Three protons and four neutrons in the 0d5/2 shell with a schematic force: bounds on the lowest I = 1/2, T = 1/2 level

Three protons and four neutrons occupy one j = 5/2 orbit, a finite basis of 12 states. In MeV,
H = n₀ + 3 n₁ − n₂ − 3 n₃ + n₄ − 2 n₅,
where n_J counts the pairs of angular momentum J = 0, …, 5 (isospin 1 for even J, 0 for odd). Bound E, the lowest of the two levels with total spin I = 1/2 and isospin T = 1/2.

Bounds are rounded outwards (lower ones down, upper ones up). Gaps and percentages come from the printed numbers.

⟨H⟩ depends only on the mean n_J ≥ 0, so minimizing it under any conditions that every state obeys bounds E from below. There are 7·6/2 = 21 pairs, so E ≥ 21·(−3) = −63. Written as a sum over pairs, T² fixes Y = n₀ + n₂ + n₄ at T(T + 1)/2 + 3·7·5/8 = 27/2. Likewise I² fixes X = 2 n₁ + 6 n₂ + 12 n₃ + 20 n₄ + 30 n₅ at I(I + 1) + 7·5·j(j + 1) = 3/4 + 1225/4 = 307. These sum rules give −28.36, at n₂ = 94/7, n₄ = 1/14 and n₅ = 15/2.

The square of the rank-k multipole operator (k = 2, …, 5) can't be negative. Recoupled into pairs, it is G_k = 7 + 2 Σ R_k(J) n_J ≥ 0, with R_k(J) = −6(−1)^J{5/2 5/2 J; 5/2 5/2 k} (a 6j symbol). The isovector one (k ≥ 1) is G′_k = 21 + 2 (Σ_(J even) − 3 Σ_(J odd)) R_k(J) n_J ≥ 0. The five holes form pairs too. In a channel of w = 2J + 1 (singlet) or 3(2J + 1) (triplet) states, reordering the operators counts h_J = n_J + w(1 − 2·7/12) ≥ 0 of them, so n₀ ≥ 1/2, n₁ ≥ 1/2, n₂ ≥ 5/2, n₃ ≥ 7/6, n₄ ≥ 9/2 and n₅ ≥ 11/6. The SO(5) quasi-spin Casimir gives n₀ = [(7 − v)(11 − v)/4 + t(t + 1) − 3/4]/6 at seniority v and reduced isospin t. State counting allows (v, t) = (3, 1/2) and (5, 1/2), with n₀ = 4/3 and 1/2, so n₀ ≤ 4/3.

Of these 16 inequalities the minimum violates seven. Each step imposes the violated one that raises the bound most. Only the closest runners-up are named, and bounds come from the unrounded minima.
1. G′₁ = 21 − (70 n₀ − 186 n₁ + 46 n₂ − 66 n₃ − 10 n₄ + 150 n₅)/35 is −28.8 there. Imposing G′₁ ≥ 0 gives E ≥ −22.87, at n₂ ≈ 8.933, n₃ ≈ 3.497, n₄ ≈ 4.567 and n₅ ≈ 4.003. In its place, n₄ ≥ 9/2 would give −22.95, G₄ (which was −6.1) would give −23.06 and n₁ ≥ 1/2 would give −23.86.
2. Imposing n₁ ≥ 1/2 gives E ≥ −19.59, at n₁ = 1/2, n₂ ≈ 8.93, n₃ = 87/32, n₄ ≈ 4.57 and n₅ = 137/32. In its place, n₀ ≥ 1/2 would give −21.44 and G₄ (which was −0.10) would give −22.78.
3. Imposing n₀ ≥ 1/2 gives E ≥ −18.16, at n₀ = 1/2, n₁ = 1/2, n₂ = 263/32, n₃ = 87/32, n₄ = 153/32 and n₅ = 137/32. In its place, G₄ (which was −0.93) would give −18.78.
Now all 16 hold. The linear program's multipliers give a certificate, in which no term after the first is negative in this sector. Using Σ n_J = 21,
H = −581/32 + (55/288) G′₁ + (59/9) h₁ + (20/7) h₀ + (841/252) (Y − 27/2) + (61/504) (X − 307) ≥ −581/32.
Leaving out one group at a time, the linear program falls to −22.78 without the hole pairs and to −18.50 without the G′_k, and can spare seniority, the even-rank G_k or the odd-rank G_k.

Trial states in this sector bound E from above. One of greatest G₂, with n_J ≈ 1.18, 1.59, 5.54, 2.36, 6.79, 3.55, gives E ≤ −6.99. The best I = 1/2, T = 1/2 vector in 36 determinants (40 ms), with n_J ≈ 1.32, 0.96, 5.37, 3.31, 6.82, 3.23, gives E ≤ −10.72. The best vector's excess of 7.44 MeV over −18.16 comes from the certificate's terms (multiplier times value in the unrounded state), led by (59/9)·0.464 for h₁ (41%), (20/7)·0.816 for h₀ (31%) and (55/288)·10.8 for G′₁ (28%).

For O of the form a†a†a† (T1) or a†a†a (T2), the three-body terms of O†O + OO† ≥ 0 cancel, which leaves 25 matrix conditions on the n_J, of size ≤ 6. Step 3 violates nine, above all T2 at rank 5/2 and isospin 1/2. That one implies −10 n₀ + 37 n₁ − 4 n₂ + 8 n₃ + 4 n₄ − 6 n₅ ≥ 0, where step 3 has −4.2, and this cut alone gives −17.89. With all 25, a minimum (uncertified) has n_J ≈ 0.50, 0.69, 7.13, 3.27, 5.87, 3.54.
conditions | E ≥ | gap | time
sum rules | −28.36 | 573% | <1 ms
linear program | −18.16 | 242% | 2 ms
+ T1 | −17.49 | 220% | 20 ms
+ T2 | −15.59 | 158% | 40 ms
Gaps to the upper bound are shares of the 3.08 MeV of binding below −7.64, the mean energy of all T = 1/2 states. So −15.59 ≤ E ≤ −10.72 MeV, with the lower bound from the T2 row, whose own certificate isn't printed.

For 7 nucleons and I = 1/2, each isospin has its own value of Y, and so its own two lower bounds and upper bound:
T | levels | linear program | + T1, T2 | E ≤
1/2 | 2 | −18.16 | −15.59 | −10.72
3/2 | 1 | −12.20 | −10.14 | −6.67
This proves that T = 1/2 lies lowest, by at least 0.58 MeV.